Local energies of the spin-½ Heisenberg J₁–J₃ chain with a field along z

Each site n ∈ ℤ has a spin Sₙ of length ½ (ħ = 1), and

H = Σₙ [Sₙ·Sₙ₊₁ + 0.5 Sₙ·Sₙ₊₃ − 0.75 Sᶻₙ].

Bound the ground-state energy per site, e, by Barta's inequality with Jastrow functions.

Bounds are rounded outwards (lower ones down, upper ones and ⟨H⟩ up), but a fraction's decimal after ≈ is rounded to the nearest. Gaps come from the printed bounds.

Turning S₁, S₃, … by π about z leaves no positive off-diagonal element. The ground state is then nonnegative, so for any ψ > 0, e is an average of the local energy Hψ/ψ per site over configurations, and at least its minimum.

For ψ = 1 the local energy is 0 on the repeated pattern ↑, 0.75 on ↓, −1.125 on ↑↓, −5/12 on ↑↑↓ and −0.5625 on ↑↑↑↓, and a search of all patterns finds nothing lower than −1.125.

For ψ = Πₙ u^(2 SᶻₙSᶻₙ₊₁), lowering Sᶻₙ and raising Sᶻₙ₊₁ multiplies ψ by u^(−2Sᶻₙ₋₁ + 2Sᶻₙ₊₂); lowering Sᶻₙ and raising Sᶻₙ₊₃, by u^(−2Sᶻₙ₋₁ − 2Sᶻₙ₊₁ + 2Sᶻₙ₊₂ + 2Sᶻₙ₊₄) (with the values before the move).

pattern | local energy | at u = 3/4
↑ | 0 | 0.0000
↓ | 0.75 | 0.7500
↑↓ | −0.375 − 0.5u² − 0.25u⁴ | −0.7354
↑↑↓ | −5/12 | −0.4167
↑↑↓↓ | −0.125 − 0.25u⁻² | −0.5694
↑↑↑↓↓↓ | −5/24 − (1/12)u⁻⁴ − (1/6)u⁻² | −0.7680

Each piece of the local energy depends on at most six consecutive spins, so a configuration is a path through overlapping words, and the lowest is a cycle. The table shows a few, including the lowest from a search of them all, the pattern ↑↑↑↓↓↓, so e ≥ −1493/1944 ≈ −0.7680.

A matrix-product state of bond dimension 32 gives e ≤ −0.565. Each row below optimizes one factor for every product of z components of its type, but for the conserved total, whose factor affects only ⟨H⟩ and is tuned for that. The factors printed above were simplified, so a row of the same type can do better. A gap is the distance to −0.565 as a fraction of |e| ≈ 0.565.

products | factors | e ≥ | gap | some lowest patterns | ⟨H⟩ in ψ | time without ⟨H⟩
pairs, distance ≤ 1 | 1 | −0.748 | 32% | ↑↓, ↑↑↑↓↓↓ | −0.506 | 0.01 s
pairs, distance ≤ 2 | 2 | −0.733 | 30% | ↑↓, ↑↑↑↓↓ | −0.485 | 0.01 s
pairs, distance ≤ 3 | 3 | −0.614 | 8.7% | ↑↓, ↑↑↓↑↓ | −0.530 | 0.02 s
pairs, distance ≤ 4 | 4 | −0.613 | 8.5% | ↑↓, ↑↑↓↑↑↓↓, ↑↑↑↑↑↓↓↓↓ | −0.535 | 0.06 s
pairs, distance ≤ 5 | 5 | −0.607 | 7.4% | ↑↓, ↑↑↓↑↓, ↑↑↓↑↑↓↓ | −0.539 | 0.2 s
pairs, distance ≤ 6 | 6 | −0.607 | 7.4% | ↑↓, ↑↑↓↑↓, ↑↑↑↑↑↑↓↓↓↓ | not computed | 1 s
degree ≤ 4, distance ≤ 4 | 14 | −0.596 | 5.5% | ↑↓, ↑↑↓↑↑↓↓, ↑↑↑↑↑↓↓↓↓↓ | −0.541 | 0.3 s
degree ≤ 4, distance ≤ 5 | 25 | −0.587 | 3.9% | ↑↓, ↑↑↓↑↓, ↑↑↓↑↑↓↓ | −0.537 | 2 s

So local energies and that state give −0.587 ≤ e ≤ −0.565. The lower bound comes from the optimized factors of the row “degree ≤ 4, distance ≤ 5”, by a separate certificate that is not printed. For comparison, locally translation-invariant density matrices on seven spins give e ≥ −0.595 (0.2 s), a gap of 0.030, which is 1.4 times wider than the 0.022 of local energies.